Seven quantum particles joined as a network of 12 bonds: bounds from springs

Seven distinguishable particles of mass 1 move in the three-dimensional continuum at zero total momentum. They are bonded along 12, 14, 15, 23, 26, 34, 35, 45, 46, 47, 56, 57, and H = Σpᵢ²/2mᵢ + Σ_bonds v(r), with ħ = 1. Bound the ground-state energy E for v = ln r and v = r⁶.

Bounds are rounded outwards (lower ones down, upper ones up), and the constants in their formulas in the safe direction. Percentages come from the printed numbers.

If the kinetic energy is at least Σap², with each p conjugate to its bond, then E is at least the sum of the lowest levels e(a) of ap² + v. The naive split divides each particle's 1/2m equally among its bonds. Any springs kr²/2 on the bonds give a split that wastes nothing: if their ground state has ⟨r²⟩ = (3/2)D on a bond, then a = kD²/2 and p = Σₗ⟨rₗ·r⟩pₗ/⟨r²⟩ (optimized Hall–Post). In the tables D, a and e are rounded down in turn, and sums count each bond of a row. For k = 1 the normal modes' z = ω² solve (z − 3)²(z − 6)(z³ − 12z² + 42z − 42) = 0, and are 1.74, 3, 3, 3.66, 6, 6.60, so Σω = ΣD ≈ 11.71.
bonds | naive a | D | a
12, 23, 26 | 1/6 + 1/6 = 1/3 | 1.04128 | 0.54213
14, 15, 34, 35, 46, 56 | 1/6 + 1/10 = 4/15 | 0.94925 | 0.45053
45 | 1/10 + 1/10 = 1/5 | 0.81649 | 0.33332
47, 57 | 1/10 + 1/4 = 7/20 | 1.03931 | 0.54008

For v = ln r, scaling gives e(a) ≥ 1.04433 + (ln a)/2. The best springs obey k ∝ 1/D, solved by iteration (0.06 s) and rounded.
bond | naive e | e at k = 1 | tuned k | D | a | e
12 (×3) | 0.4950 | 0.7382 | 0.73 | 1.19685 | 0.52284 | 0.7200
14 (×6) | 0.3834 | 0.6456 | 0.84 | 1.04174 | 0.45579 | 0.6514
45 | 0.2396 | 0.4950 | 1 | 0.87287 | 0.38095 | 0.5617
47 (×2) | 0.5194 | 0.7363 | 0.73 | 1.19346 | 0.51988 | 0.7172
Summing over bonds gives E ≥ 5.0638 (naive), 8.0558 (k = 1) and 8.0645 (tuned k). Parabolas α + 0.582 kr²/2 that touch v lie above it, so envelope theory gives Σα + (3/2)Σω ≤ −1.4424 + 15.7304 × √0.582, and E ≤ 10.5582. A Gaussian with variances sD has ⟨H⟩ ≤ 3.9326/s + 6 ln s + 4.8790, so E ≤ 8.3443 at s = 0.655. Write it as exp(−ρ²/4s). Any function of this hyperradius ρ sees at most −0.87392∇² + 12 ln ρ − 12.123 in 18 dimensions, the operator that reproduces those terms, so E ≤ 8.2898.
Thus 8.0645 ≤ E ≤ 8.2898. Relative to ⟨T⟩ = 6, the three splits fall short by 54%, 3.9% and 3.8%, and the envelope misses by 38%. Tuning the springs closes 4% of the gap left at k = 1.

For v = r⁶, scaling gives e(a) ≥ 4.33859 a^(3/4). The best springs obey k ∝ D², solved by iteration (0.07 s) and rounded.
bond | naive e | e at k = 1 | tuned k | D | a | e
12 (×3) | 1.903 | 2.7411 | 1 | 1.05679 | 0.55840 | 2.8025
14 (×6) | 1.609 | 2.3858 | 0.89 | 1.00285 | 0.44754 | 2.3739
45 | 1.297 | 1.9032 | 0.7 | 0.88823 | 0.27613 | 1.6526
47 (×2) | 1.974 | 2.7333 | 1 | 1.05883 | 0.56056 | 2.8107
Summing over bonds gives E ≥ 20.608 (naive), 29.9079 (k = 1) and 29.9249 (tuned k). Parabolas α + 3.9 kr²/2 that touch v lie below it, so envelope theory gives Σα + (3/2)Σω ≥ −11.135 + 16.897 × √3.9, and E ≥ 22.233. A Gaussian with variances sD has ⟨H⟩ ≤ 4.2244/s + 1330.1 s³, so E ≤ 31.227 at s = 0.18. Functions of its hyperradius see at most −0.93876∇² + 0.16795 ρ⁶ in 18 dimensions, so E ≤ 30.849.
Thus 29.9249 ≤ E ≤ 30.849. Relative to the best upper bound, the three splits fall short by 33%, 3.1% and 3.0%, and the envelope misses by 28%. Tuning the springs closes 2% of the gap left at k = 1.